Periodic minorants for the fluxonium potential φ² + 4 cos φ + 2 cos 2φ

A Josephson junction shunted by an inductor, at half a flux quantum, has H = 4n² + V in units of its charging energy, with V = φ² + 4 cos φ + 2 cos 2φ. Here n = −i d/dφ, and φ runs over the whole line. Bound the two lowest levels, E₀ and E₁.

Bounds, including those on π² and E₁ − E₀, are rounded outwards (lower ones down, upper ones up). Gaps come from the printed numbers.

Replacing the cosines by −6 leaves an oscillator of frequency 4, so E₀ ≥ −4.00 and E₁ ≥ 0. To do better, take a whole number M, put z = cos(φ/M), and keep the first J of the positive terms in φ² = M²[2(1 − z) + (1/3)(1 − z)² + (4/45)(1 − z)³ + …], for |φ| ≤ πM. Neumann cuts at ±πM only lower the levels, so in each parity the lesser of the inner level and the least V outside is a lower bound. With M = 2, V > 33.2 outside, as π² > 9.8, and J = 1 gives V ≥ 16z⁴ − 8z² − 8z + 6 inside. The inner problem's lowest even and odd states ψ have the sign of a factor G, so μₜ = ∫zᵗGψ dφ are moments of a positive measure (Handy and Bessis). Write (H − E)Gh(z) = GR, with primes for d/dz. Then ∫GRψ dφ = 0 is their recursion.
For E₀, with G = 1 and μ₀ = 1:
  R = (z² − 1)h″ + zh′ + (16z⁴ − 8z² − 8z + 6 − E)h
  16μₜ₊₄ − 8μₜ₊₂ − 8μₜ₊₁ + [(t² + 6) − E]μₜ − t(t − 1)μₜ₋₂ = 0
  μ₄ = (−6 + E + 8μ₁ + 8μ₂)/16
  μ₅ = (−7μ₁ + Eμ₁ + 8μ₂ + 8μ₃)/16
  μ₆ = (−2 + E + 8μ₁ − 12μ₂ + 2Eμ₂ + 16μ₃)/32
At E = 3.227,
  h = z⁸ + z⁷ − 1.5z⁶ − 3.3z⁵ − 2.4z⁴ − 0.03z³ + 2.79z² + 4.156z + 2.07
  h′ = 8z⁷ + 7z⁶ − 9z⁵ − 16.5z⁴ − 9.6z³ − 0.09z² + 5.58z + 4.156
  h″ = 56z⁶ + 42z⁵ − 45z⁴ − 66z³ − 28.8z² − 0.18z + 5.58
  R = 16z¹² + 16z¹¹ − 32z¹⁰ − 68.8z⁹ + 32.373z⁸ + 89.693z⁷ − 23.9195z⁶ − 47.7149z⁵ + 10.9848z⁴ + 10.07881z³ − 2.11133z² − 0.699412z + 0.16011
R is positive for −1 < z < 1, with minimum 0.0046 at z ≈ 0.670. As h > 0 too, the local energy E + R/h exceeds E, and E₀ > 3.227 (Barta).
For E₁, with G = sin(φ/4) and μ₀ = 1:
  R = (z² − 1)h″ + (2z + 1)h′ + (16z⁴ − 8z² − 8z + 6.25 − E)h
  16μₜ₊₄ − 8μₜ₊₂ − 8μₜ₊₁ + [0.25(4t² + 4t + 25) − E]μₜ + tμₜ₋₁ − t(t − 1)μₜ₋₂ = 0
  μ₄ = (−25 + 4E + 32μ₁ + 32μ₂)/64
  μ₅ = (−4 − 33μ₁ + 4Eμ₁ + 32μ₂ + 32μ₃)/64
  μ₆ = (−9 + 4E + 16μ₁ − 66μ₂ + 8Eμ₂ + 64μ₃)/128
At E = 4.1,
  h = −z⁶ − 20z⁵ − 17z⁴ + 13z³ + 33z² + 33z + 15.5
  h′ = −6z⁵ − 100z⁴ − 68z³ + 39z² + 66z + 33
  h″ = −30z⁴ − 400z³ − 204z² + 78z + 66
  R = −16z¹⁰ − 320z⁹ − 264z⁸ + 376z⁷ + 779.85z⁶ − 89z⁵ − 566.55z⁴ − 12.05z³ + 123.95z² + 0.95z + 0.325
R is positive for −1 < z < 1, with minimum 0.32 at z ≈ −0.00383. Also h > 0, so E₁ > 4.1.

The table has the best bounds found for other M and J too, each with an exactly checked h. Diagonalization guides the choice of M, E and the highest moment, and the times leave out the lower orders run first. The gap is from E₀'s lower bound to its best upper bound, which is given below, relative to E₁ − E₀ ≈ 1.28.

M | J | highest moment in either parity | E₀ ≥ | E₁ ≥ | gap | seconds
2 | 1 | 16 | 3.23 | 4.29 | 0.23 | 0.3
2 | 2 | 16 | 3.468 | 4.69 | 0.041 | 0.3
3 | 1 | 24 | 3.40 | 4.58 | 0.094 | 0.5
3 | 3 | 32 | 3.5191 | 4.7948 | 0.0013 | 1
4 | 4 | 40 | 3.520742 | 4.798167 | 2.7×10⁻⁵ | 3
5 | 8 | 48 | 3.520777028 | 4.798245165 | 4.5×10⁻⁸ | 6

For M = 3 and J = 3 the potential is 64z⁶ − 96z⁴ + 15.2z³ + 41.4z² − 38.4z + 19.8. Moments up to z⁸, z¹², z¹⁶, z²⁰, z²⁴ and z³² give E₀ ≥ 0.9, 3.23, 3.501, 3.5165, 3.5191 and 3.5191.

From above, a Gaussian of variance v, and φ times it, have the energies
  1/v + v + 4 exp(−0.5v) + 2 exp(−2v)
  3/v + 3v + 4(1 − v) exp(−0.5v) + 2(1 − 4v) exp(−2v)

oscillator states of each parity | v | E₀ ≤ | E₁ ≤
1 | 2 | 4.01 | 5.78
4 | 1 | 3.5231 | 4.8041
12 | 0.5 | 3.520777086 | 4.798245195
45 | 0.4 | 3.520777085 | 4.798245195

So the best bounds put the transition energy E₁ − E₀ in [1.277468080, 1.277468167].